Ground state of 9 particles with the Yukawa repulsion exp(−2r)/r on an oblate spheroid

9 identical classical particles lie on the spheroid ρ² + (z/0.5)² = 1 (ρ is the distance from the z axis). Each of the 36 pairs adds v = exp(−2r)/r, with r the straight-line distance. Enclose the lowest energy E₀ over all configurations.

Bounds, including the cost of any other n, are rounded outwards (lower ones down, upper ones up). Gaps come from the printed bounds.

The tangent in r² at r = 1.5 gives v ≥ 0.099574 − 0.029504r² (rounded outwards). All points lie in a ball of squared radius 1, so Σ_pairs r² ≤ 81, and E₀ ≥ 1.19. A regular 9-gon at ρ = 1 has the distances 0.684, 1.286, 1.732, 1.97. Unrounded, they give v = 0.3722, 0.05947, 0.01807, 0.009882, so E₀ ≤ 4.137.

The best of 600 numerical descents (point group D7h), with its particles grouped by place on the meridian, and with distances and energies from the unrounded positions:
particles | ρ | z | azimuths φ (°) | nearest r | Σv within
1 | 0 | 0.5 | – | 1 | 0
7 | 1 | 0 | 0 51 103 154 206 257 309 | 0.868 | 1.69113
1 | 0 | −0.5 | – | 1 | 0
Pairs between rows add 0.66916 (1 with 2), 0.13534 (1 with 3), 0.66916 (2 with 3). The total, verified and rounded up, gives E₀ ≤ 3.16479.

Let K(x, x′) = Σ_m K_m(s, s′) cos m(φ − φ′), s being the place on the meridian. If each K_m is a positive semidefinite form in a few functions of s, then Σ_ij K, with i = j included, is a sum of squares. Subtracting it and sharing the one-body terms among the pairs gives E₀ ≥ 36 min [v − 2K(x, x′) + W(x) + W(x′)] with W = −K(x, x)/8. With functions adapted to the trial configuration above, a semidefinite program picks K at sampled positions, and the minimum is then bounded rigorously on small cells that cover all positions. Its dual, the relaxed optimum, is a pair distribution that no configuration need have. The table gives its (uncertified) particle count and mean z in zones cut midway between the rows above, omitting zones with under 0.01 and merging neighbours whose means nearly coincide. Gaps are relative to 9a|v′(a)| = 5.00, with a = 0.868 the median nearest distance.
functions for m = 0, 1, … | relaxed optimum | lower bound | gap | seconds
3 1 1 | 8.99 at ≈0, 0.01 at −0.48 | 2.230 | 19% | 5.9
4 2 1 1 | 0.68 at 0.5, 7.62 at ≈0, 0.7 at −0.5 | 2.901 | 5.3% | 5.8
6 3 3 2 1 1 | 1 at 0.5, 7 at ≈0, 1 at −0.5 | 3.16416 | 0.013% | 10

A harmonic costs nothing on a thin ring where its own sum vanishes. On the trial's largest row, the unrounded angles give Σ_ij cos m(φ − φ′) = 0 for m = 1 to 5. Most of the best kernel's gap of 0.00063 is lost in passing from sampled positions to whole cells.

The number n of particles with |z| < 0.5 cos(3π/16) ≈ 0.416 is 7 in the trial and 7 in the best kernel's relaxed optimum. Once n is fixed, pairs with two, one or no particles there can have separate minima. For n = 7 a new kernel gives 21 × 0.09022636 + 14 × 0.08570301 + 1 × 0.06968316 ≥ 3.16427. One more kernel is made for n = 0 to 6 together and one for n = 8 to 9 together (20 s in all), and each n takes the best bound from any kernel, the earlier ones included:
n | E, at least
0 to 4 | 3.52858
5 | 3.40401
6 | 3.26939
7 | 3.16427
8 | 3.27457
9 | 3.34394
Every ground state thus has n = 7, and any other n costs at least 0.1 more. In all, 3.16427 ≤ E₀ ≤ 3.16479, a gap of 0.010% against the tangent's 39%.